The C4–C6 spin correlation in 2-fluoropyridine from density matrices under an energy cap

2-Fluoropyridine, C₅H₄FN, is the planar ring N–C(F)–CH–CH–CH–CH, numbered 1 to 6 in that order, with F7 on C2. The ring atoms lie on a circle in the yz plane, with z pointing from its centre to N1 and numbers increasing from +z towards +y, and outside bonds are radial. It has N1–C2 = 1.31, C2–C3 = 1.40, C3–C4 = 1.40, C4–C5 = 1.40, C5–C6 = 1.40, C6–N1 = 1.33, C2–F7 = 1.33 and C–H = 1.09 Å. Ĥ is the Coulomb Hamiltonian of 8 π electrons (42 more are frozen) in 7 orbitals: π₁² π₂² π₃² π₄² of Hartree–Fock (RHF) in cc-pVDZ, and the 3 virtual π combinations closest to the STO-3G space. Its rounded integrals define a finite-basis problem, not the continuum one. Energies are in mEh, with totals counted from E(RHF) = −345.575 Eh. The Fock levels are π₁ −704 (81% on F7), π₂ −544 (27% on N1), π₃ −395 (36% on C4), π₄ −351 (29% on C5), π₅ 200 (34% on C4), π₆ 215 (34% on C2) and π₇ 436. Percentages are uncertified weights of orbitals on atoms and, below, of vectors in excitations i → a of the RHF determinant (only the largest are listed).

ψ is the lowest of 490 ¹A′ states (in Cs), and A is the C4–C6 spin correlation, the scalar product of the π spins on the two atoms. Operators are projected on these states. Atomic orbitals are the valence STO-3G functions, projected on the active orbitals and Löwdin-orthogonalized. Enclose ⟨A⟩ in ψ by semidefinite programs over the 665 elements of the one- and two-electron density matrices, given the electron number N, the spin S and an upper bound U on the energy. Bounds are rounded outwards. Widths are taken from the printed bounds; other table entries, intermediate steps and diagnostics use unrounded values.

On the ¹A′ states, verified factorizations give A₋ = −0.75 ≤ A ≤ A₊ = 0.25. Every state has ⟨O†O⟩ ≥ 0 for O ~ aa (D), a†a† (Q) and a†a (G), and ⟨O†O + OO†⟩ ≥ 0 for aaa (T1). For O ~ a†a that keep its spin and spatial symmetry, the eigenstate ψ also obeys 21 Brillouin equations ⟨[Ĥ, O]⟩ = 0 (B) and, being the lowest, stability, ⟨[O†, [Ĥ, O]]⟩ ≥ 0 (St). So ⟨A⟩ lies between the extremes of A over all density matrices that pass these tests and have ⟨Ĥ⟩ ≤ U; no gap is needed. With U = −69.56, from full CI, verified dual solutions give these intervals, whose widths are in units of 0.0490, the distance from RHF's −0.0015 to the uncertified true 0.0475:
conditions | largest block | seconds | energy ≥ | ⟨A⟩ | width
D and occupations ≤ 2 | 28 | 1.2 | −2366 | [−3.76, 2.26] | 120
DQ | 28 | 1.8 | −317 | [−1.51, 0.76] | 46
DQG | 49 | 4.4 | −82 | [−0.05, 0.10] | 3.1
DQG + B | 49 | 4.8 | −82 | [−0.05, 0.10] | 3.1
DQG + T1 | 112 | 13 | −72.0 | [0.016, 0.073] | 1.2
DQG + T1 + B | 112 | 13 | −72.0 | [0.017, 0.072] | 1.1

B removes under 3% of the DQG width. It cannot raise the energy bound, since the relaxed set is closed under orbital rotations. T1 takes the distance from that bound to U from 12.44 to 2.44, for which a square-root law predicts a width of 0.15×√(2.44/12.44) ≈ 0.066; it is 0.057. Keeping occupations between 0 and 2, DQG + B gives [−0.08, 0.11] without D, [−0.08, 0.11] without Q and [−1.51, 0.76] without G.

On states of this N and S, with the squares O†O sorted by O's spin, the DQG certificates read, with rounded multipliers, A + 0.05 ⪰ 0.00431(U − Ĥ) + squares, whose mean in ψ includes 35% from singlet G, 32% from triplet G and 14% from singlet D; and 0.10 − A ⪰ 0.00229(U − Ĥ) + squares, whose mean in ψ includes 47% from singlet G, 24% from triplet G and 14% from singlet D. DQG's extreme one-electron density matrices (uncertified) differ most in:
element | at the minimum | in ψ | at the maximum
π₅ | 0.092 | 0.082 | 0.151
π₃ | 1.918 | 1.923 | 1.860
π₂–π₆ | −0.029 | 0.005 | 0.024
π₃–π₅ | 0.003 | 0.028 | 0.044
The minimum has |⟨[Ĥ, O]⟩| = 18 for the rotation of π₂ into π₆, and a violated doublet T1 condition, led by a(π₃) a(π₃) a(π₇). The maximum has |⟨[Ĥ, O]⟩| = 16 for the rotation of π₃ into π₅, and a violated doublet T1 condition, led by a(π₄) a(π₄) a(π₆).

Looser caps give these intervals, beside the extremes over genuine states under the same cap:
cap U | all ¹A′ states (uncertified) | DQG | DQG + B | DQG + B + St
none | – | [A₋, A₊] | [A₋, A₊] | [A₋, A₊]
0 (RHF) | [−0.15, 0.16] | [−0.25, 0.18] | [−0.25, 0.17] | [−0.25, 0.17]
−65.2 (CISD) | [0.008, 0.081] | [−0.07, 0.11] | [−0.06, 0.11] | [−0.06, 0.11]
−69.56 (full CI) | [0.0464, 0.0486] | [−0.05, 0.10] | [−0.05, 0.10] | [−0.05, 0.10]

The RHF value, −0.0015, is first excluded by DQG + T1, and DQG + T1 + B proves that correlation in this space raises ⟨A⟩ by 0.018 to 0.074. ⟨A⟩ is positive, as DQG + T1 is the first to prove; RHF has it wrong.